Local energies for a lattice exciton on two tetrahedra that share an edge

The bonds ⟨ij⟩ are 1–2, 1–3, 1–4, 2–3, 2–4, 3–4, 3–5, 3–6, 4–5, 4–6, 5–6. An electron hops with amplitude −t and a hole with −t′. They have energy U on the same site and V on bonded sites. Enclose the lowest eigenvalue E₀ for
  (a) t = 3; t′ = 4; U = −12; V = 0
  (b) t = 3; t′ = 2; U = −6; V = −2

Bounds are rounded outwards (lower ones down, upper ones up). Percentages come from the rounded numbers as printed.

(a) Let ψ depend on the particles' sites, in the order named. No off-diagonal element is positive, so by Perron–Frobenius some ground state is nonnegative and has every symmetry. Up to the site permutations (1 5 2 6), (1 2) and (3 4), the amplitudes (with their weights) are ψ₁ on [1,1] (4), ψ₂ on [1,2] (4), ψ₃ on [1,3] (8), ψ₄ on [1,5] (8), ψ₅ on [3,1] (8), ψ₆ on [3,3] (2), ψ₇ on [3,4] (2). The weight w counts the configurations that share an amplitude. H is symmetric for the squared norm Σ wψ², and ⟨H⟩ = Σ wψ(Hψ)/Σ wψ². On the amplitudes, H acts as
  (Hψ)₁ = −12ψ₁ − 7ψ₂ − 8ψ₃ − 6ψ₅
  (Hψ)₂ = −7ψ₁ − 8ψ₃ − 6ψ₅
  (Hψ)₃ = −4ψ₁ − 4ψ₂ − 7ψ₃ − 8ψ₄ − 3ψ₆ − 3ψ₇
  (Hψ)₄ = −8ψ₃ − 7ψ₄ − 6ψ₅
  (Hψ)₅ = −3ψ₁ − 3ψ₂ − 6ψ₄ − 7ψ₅ − 4ψ₆ − 4ψ₇
  (Hψ)₆ = −12ψ₃ − 16ψ₅ − 12ψ₆ − 7ψ₇
  (Hψ)₇ = −12ψ₃ − 16ψ₅ − 7ψ₆
The row sums are −33, −21, −29, −21, −27, −47, −35, so E₀ ≥ −47 (Gershgorin).

For any positive ψ, the lowest level is a weighted average of the entry-by-entry ratios Hψ/ψ, as the overlap of ψ with that nonnegative ground state shows. So the least ratio is a lower bound (Barta), while ⟨H⟩ is an upper bound. ψ = (3, 2, 3, 2, 3, 6, 4) gives Hψ = (−92, −63, −87, −56, −88, −184, −126), with ratios of about −30.67, −31.5, −29, −28, −29.33, −30.67, −31.5. The least gives E₀ ≥ −63/2 = −31.5, and ⟨H⟩ = (−1104 − 504 − 2088 − 896 − 2112 − 2208 − 1008)/(36 + 16 + 72 + 32 + 72 + 72 + 32) = −2480/83 ≤ −29.8795.

ψ = (9, 6, 8, 5, 9, 18, 12) gives Hψ = (−268, −181, −246, −153, −258, −540, −366), with ratios of about −29.78, −30.17, −30.75, −30.6, −28.67, −30, −30.5. The least gives E₀ ≥ −123/4 = −30.75, and ⟨H⟩ = (−9648 − 4344 − 15744 − 6120 − 18576 − 19440 − 8784)/(324 + 144 + 512 + 200 + 648 + 648 + 288) ≤ −29.9044.

ψ = (43, 29, 40, 25, 41, 86, 58) gives Hψ = (−1285, −867, −1200, −741, −1229, −2574, −1738), with ratios of about −29.88, −29.90, −30, −29.64, −29.98, −29.93, −29.97. The least gives E₀ ≥ −30, and ⟨H⟩ = (−221020 − 100572 − 384000 − 148200 − 403112 − 442728 − 201608)/(7396 + 3364 + 12800 + 5000 + 13448 + 14792 + 6728) ≤ −29.9275.

Hence −30 ≤ E₀ ≤ −29.9275, a gap of 0.40% of the trial energy's depth below the best unsymmetrized configuration (at −12). Numerically (uncertified) E₀ ≈ −29.9279, so the lower bound has over 99% of the slack.

(b) Now
  (Hψ)₁ = −6ψ₁ − 5ψ₂ − 4ψ₃ − 6ψ₅
  (Hψ)₂ = −5ψ₁ − 2ψ₂ − 4ψ₃ − 6ψ₅
  (Hψ)₃ = −2ψ₁ − 2ψ₂ − 7ψ₃ − 4ψ₄ − 3ψ₆ − 3ψ₇
  (Hψ)₄ = −4ψ₃ − 5ψ₄ − 6ψ₅
  (Hψ)₅ = −3ψ₁ − 3ψ₂ − 6ψ₄ − 7ψ₅ − 2ψ₆ − 2ψ₇
  (Hψ)₆ = −12ψ₃ − 8ψ₅ − 6ψ₆ − 5ψ₇
  (Hψ)₇ = −12ψ₃ − 8ψ₅ − 5ψ₆ − 2ψ₇
The row sums are −21, −17, −21, −15, −23, −31, −27, so E₀ ≥ −31.

ψ = (3, 3, 3, 2, 3, 5, 4) gives Hψ = (−63, −51, −68, −40, −69, −110, −93), with ratios of about −21, −17, −22.67, −20, −23, −22, −23.25. The least gives E₀ ≥ −93/4 = −23.25, and ⟨H⟩ = (−756 − 612 − 1632 − 640 − 1656 − 1100 − 744)/(36 + 36 + 72 + 32 + 72 + 50 + 32) = −238/11 ≤ −21.6363.

ψ = (11, 9, 12, 7, 12, 20, 17) gives Hψ = (−231, −193, −263, −155, −260, −445, −374), with ratios of about −21, −21.44, −21.92, −22.14, −21.67, −22.25, −22. The least gives E₀ ≥ −89/4 = −22.25, and ⟨H⟩ = (−10164 − 6948 − 25248 − 8680 − 24960 − 17800 − 12716)/(484 + 324 + 1152 + 392 + 1152 + 800 + 578) ≤ −21.8181.

ψ = (45, 38, 53, 31, 52, 90, 76) gives Hψ = (−984, −825, −1159, −679, −1131, −1972, −1654), with ratios of about −21.87, −21.71, −21.87, −21.90, −21.75, −21.91, −21.76. The least gives E₀ ≥ −986/45 ≥ −21.9112, and ⟨H⟩ = (−177120 − 125400 − 491416 − 168392 − 470496 − 354960 − 251408)/(8100 + 5776 + 22472 + 7688 + 21632 + 16200 + 11552) ≤ −21.8282.

Hence −21.9112 ≤ E₀ ≤ −21.8282, a gap of 0.52% of the trial energy's depth below the best unsymmetrized configuration (at −6). Numerically E₀ ≈ −21.8285, so the lower bound has over 99% of the slack.